Density-matrix conditions for a 12-site piece of the square lattice in the attractive Hubbard model

The sites, with one orbital each, lie on a square grid:

             1
 2   3       4   5
 6   7   8   9
    10  11  12

The 14 nearest-neighbour bonds are 2–3, 4–5, 6–7–8–9, 10–11–12, 1–4, 2–6, 3–7, 4–9, 7–10, 8–11 and 9–12. The Hamiltonian is H = −t Σ hᵢⱼ + U Σ nᵢ↑nᵢ↓, where hᵢⱼ = Σσ (c†ᵢσ cⱼσ + h.c.) hops along a bond. Here t = 1 and U = −2, so energies are in units of t.

We bound E₀, the lowest energy of this finite lattice model with 12 electrons and any spin, by minimizing ⟨H⟩ under conditions that every two-electron density matrix obeys. The dual solutions are verified in interval arithmetic.

Bounds are rounded outwards (lower ones down, upper ones up, after a tiny safety margin that can shift even round values). Gaps, gains and their percentages come from the printed numbers.

The one-electron levels are ±2.671, ±1.986, ±1.512, ±0.714, ±0.349 and 0 (twice), so 12 free electrons leave an open shell, with two in the two orbitals at 0. The best determinant found gives E₀ ≤ −21.282 and a Lanczos vector of spin 0 over 853,776 determinants gives E₀ ≤ −21.868, a correlation energy of 0.586.

Averaged over spin rotations and the four permutations of the sites that preserve H, the one- and two-electron density matrices have 2967 distinct entries, which fix ⟨H⟩ and are tied by ⟨Σnᵢ⟩ = 12 and ⟨c†c(Σnᵢ − 12)⟩ = 0. Condition D asks for ⟨A†A⟩ ≥ 0 for every combination A of products cc, which gives blocks of 78 singlet and 66 triplet pairs. Alone, it lets all 66 electron pairs take the ground state of two electrons with the one-body terms divided by 11. That energy is at least −2.0474 for a singlet and −0.4235 for a triplet, so E₀ ≥ 66×(−2.0474) = −135.1284. This puts 5.26 electrons in one orbital.

Q does the same for c†c†, and G for c†c less a constant, with 144 charge and 144 spin operators. T1 and T2 ask for ⟨A†A + AA†⟩ ≥ 0 with A made of ccc or of c†cc, in which three-electron terms cancel. Here their terms lie on at most two sites or on one of the 23 connected triples. Symmetry splits the blocks further.

conditions | largest block | seconds | E₀ ≥ | gap/correlation energy
DQ | 57 | 6.0 | −132.001 | 18794%
DG | 102 | 15 | −22.189 | 55%
DQG | 102 | 17 | −22.110 | 41%
DQG + T1 | 127 | 16 | −22.072 | 35%
DQG + T2 terms within a bond | 102 | 15 | −22.110 | 41%
DQG + T2 terms on any two sites | 286 | 26 | −22.048 | 31%
DQG + T1 + T2 | 391 | 49 | −21.981 | 19%

The optima found violate the missing conditions by these lowest eigenvalues, for A with a unit vector of coefficients over distinct products of spin orbitals.

optimum | Q (singlet, triplet) | G (charge, spin) | T1 (spin ½, 3/2) | T2 (spin ½, 3/2)
D | −2.9, −2.9 | −18, −26 | −3.5, −3.4 | −26, −26
DQ | imposed | −0.21, −5.0 | −0.50, −0.50 | −5.0, −5.0
DG | −0.11, −0.016 | imposed | −0.046, −0.023 | −0.055, −0.014
DQG | imposed | imposed | −0.019, −0.015 | −0.024, −0.015
DQG + T1 | imposed | imposed | imposed | −0.014, −0.015

A most violated T2 operator at the DQG optimum has 0%, 80% and 20% of its weight on one, two and three sites. Of the 0.129 that T1 and T2 gain together, T1 alone brings 29% and T2 within bonds 0%. Taking one block out of DQG lowers its unrounded bound by 109.891 for G's spin block, 0.104 for G's charge block, 0.054 for D's singlets, 0.054 for Q's singlets, 0.002 for D's triplets and 0.002 for Q's triplets. Some of the uncertified optimal moments compare with the symmetry-averaged trial state's as follows.

moment | DQ | DQG | all five | trial state
⟨n₃⟩ | 1.000 | 1.000 | 1.001 | 1.000
⟨n₇⟩ | 1.000 | 1.000 | 0.999 | 1.000
⟨n₁↑n₁↓⟩ | 5.500 | 0.404 | 0.400 | 0.395
⟨n₂↑n₂↓⟩ | 5.500 | 0.351 | 0.347 | 0.337
⟨n₃↑n₃↓⟩ | 5.500 | 0.388 | 0.380 | 0.375
⟨n₄↑n₄↓⟩ | 5.500 | 0.327 | 0.317 | 0.315
⟨n₇↑n₇↓⟩ | 5.500 | 0.334 | 0.320 | 0.310
⟨h₁₄⟩ | 0.000 | 1.178 | 1.178 | 1.197
⟨h₂₃⟩ | 0.000 | 1.095 | 1.095 | 1.119
⟨h₃₇⟩ | 0.000 | 0.707 | 0.712 | 0.691
⟨h₄₉⟩ | 0.000 | 0.791 | 0.798 | 0.749
⟨h₇₈⟩ | 0.000 | 1.059 | 1.077 | 1.106
⟨S₁·S₄⟩ | 0.000 | −0.099 | −0.103 | −0.109
⟨S₂·S₃⟩ | 0.000 | −0.087 | −0.091 | −0.097
⟨S₃·S₇⟩ | 0.000 | −0.035 | −0.039 | −0.040
⟨S₄·S₉⟩ | 0.000 | −0.038 | −0.049 | −0.046
natural occupation 5 | 1.000 | 1.746 | 1.747 | 1.792
natural occupation 6 | 1.000 | 1.000 | 1.002 | 1.000
natural occupation 7 | 1.000 | 1.000 | 1.000 | 1.000
natural occupation 8 | 1.000 | 0.254 | 0.252 | 0.208

As the electron number N varies, the first three rungs give these lower bounds.

N | best determinant | trial spin | E₀ ≤ | DQ | DG | DQG | last gap/correlation energy
8 | −16.799 | 0 | −17.399 | −58.437 | −17.579 | −17.534 | 23%
9 | −17.811 | 1/2 | −18.379 | −74.229 | −18.872 | −18.803 | 75%
10 | −19.172 | 0 | −19.861 | −91.939 | −20.104 | −20.033 | 25%
11 | −19.812 | 1/2 | −20.389 | −111.414 | −21.170 | −21.084 | 120%
12 | −21.282 | 0 | −21.868 | −132.001 | −22.189 | −22.110 | 41%
13 | −21.812 | 1/2 | −22.389 | −113.414 | −23.167 | −23.084 | 120%
14 | −23.172 | 0 | −23.861 | −95.939 | −24.116 | −24.033 | 25%